Model of an ion on its first red and second blue sidebands with a Stark term: fourth level of a sector

A doublet (σz = ±1, σ₊ = σ₋† = |↑⟩⟨↓|) couples to an untruncated oscillator a. In units of a's quantum,
H = a†a + 1.5σz + 0.1σz a†a + 0.4(aσ₊ + a†σ₋) + 0.2(a†²σ₊ + a²σ₋).
Enclose the fourth-lowest eigenvalue E among the states that H connects to |0,↓⟩ (no quanta).

Bounds are rounded outwards (lower ones down, upper ones up). Gaps come from the printed numbers.

aσ₊ annihilates |0,↓⟩, and a†²σ₊ and a†σ₋ alternately generate |0,↓⟩, |2,↑⟩, |3,↓⟩, |5,↑⟩, |6,↓⟩, …. In this chain d(n) = ⟨n|H|n⟩ and β(n) = ⟨n−1|H|n⟩², counting sites from 0.
|3j,↓⟩: d(2j) = 3j − 1.5 − 0.1(3j) = 2.7j − 1.5, β(2j) = 0.16(3j).
|3j+2,↑⟩: d(2j+1) = (3j+2) + 1.5 + 0.1(3j+2) = 3.3j + 3.7, β(2j+1) = 0.04(3j+2)(3j+1).
Thus d = −1.5, 3.7, 1.2, 7, 3.9, 10.3, 6.6, 13.6, … and β = 0, 0.08, 0.48, 0.8, 0.96, 2.24, 1.44, 4.4, ….

For any weight q > 0, a link can lower the energy by at most qψ(n)² + (β/q)ψ(n−1)², by a completed square. So H ≥ diag R, with R(n) = d(n) − q(n) − β(n+1)/q(n+1) and q(0) = 0. For the tail, q(2j) = 0.2(3j) and q(2j+1) = 0.64(3j+2) give
R(2j) = 2.7j − 1.5 − 0.2(3j) − 0.0625(3j+1) = 1.9125j − 1.5625,
R(2j+1) = 3.3j + 3.7 − 0.64(3j+2) − 0.8 = 1.38j + 1.62.
Beyond site 6, R(n) ≥ R(7) = 5.76 ≥ x = 3.883, so there the pivots of H − x, eliminated inwards by p(n) = d(n) − x − β(n+1)/p(n+1), are at least q(n). From q(7) = 7.04, rounding down:
p(6): 2.717 − 4.4/7.04 → 2.092
p(5): 6.417 − 1.44/2.092 → 5.728
p(4): 0.017 − 2.24/5.728 → −0.375
p(3): 3.117 + 0.96/0.375 → 5.677
p(2): −2.683 − 0.8/5.677 → −2.824
p(1): −0.183 + 0.48/2.824 → −0.014
p(0): −5.383 + 0.08/0.014 → 0.331
With three negative pivots, Sylvester's law of inertia allows at most three levels below x, so E ≥ 3.883.

Cutting the chain after site 6 can only raise each level (Ritz). At x = 3.885, rounding up:
p(6): 2.715 → 2.715
p(5): 6.415 − 1.44/2.715 → 5.885
p(4): 0.015 − 2.24/5.885 → −0.365
p(3): 3.115 + 0.96/0.365 → 5.746
p(2): −2.685 − 0.8/5.746 → −2.824
p(1): −0.185 + 0.48/2.824 → −0.015
p(0): −5.385 + 0.08/0.015 → −0.051
Four are negative, so E < 3.885.

Likewise, with more digits and enough sites to converge, for levels 1 to 5:
level | uncoupled | lower | upper
1 | −1.5 | −1.5159 | −1.5158
2 | 1.2 | 0.8921 | 0.8922
3 | 3.7 | 3.3104 | 3.3105
4 | 3.9 | 3.8847 | 3.8848
5 | 6.6 | 5.7267 | 5.7268
Levels 3 and 4 stay at least 0.574 apart.

Levels 3 to 5 have the mean spacing D ≈ 1.21. Each row is a separate certificate, whose pivots keep more digits than the worked ones.
last site kept | lower (pivots) | upper (chain cut there) | gap/D | time
3 | 2.26 (tail) | 7.14 | 4.0 | 4 ms
4 | 3.8843 | 3.8935 | 0.0076 | 4 ms
5 | 3.88464 | 3.88515 | 4.2e-4 | 4 ms
6 | 3.88471 | 3.88482 | 9.1e-5 | 4 ms
8 | 3.88474838 | 3.88474898 | 5.0e-7 | 4 ms
9 | 3.884748564 | 3.884748593 | 2.4e-8 | 4 ms
(tail): set by the least R further out.

The uncertified eigenvector's largest weights are 93.0% on |2,↑⟩ and 5.6% on |3,↓⟩, with ⟨a†a⟩ ≈ 2.10 and ⟨σz⟩ ≈ 0.864.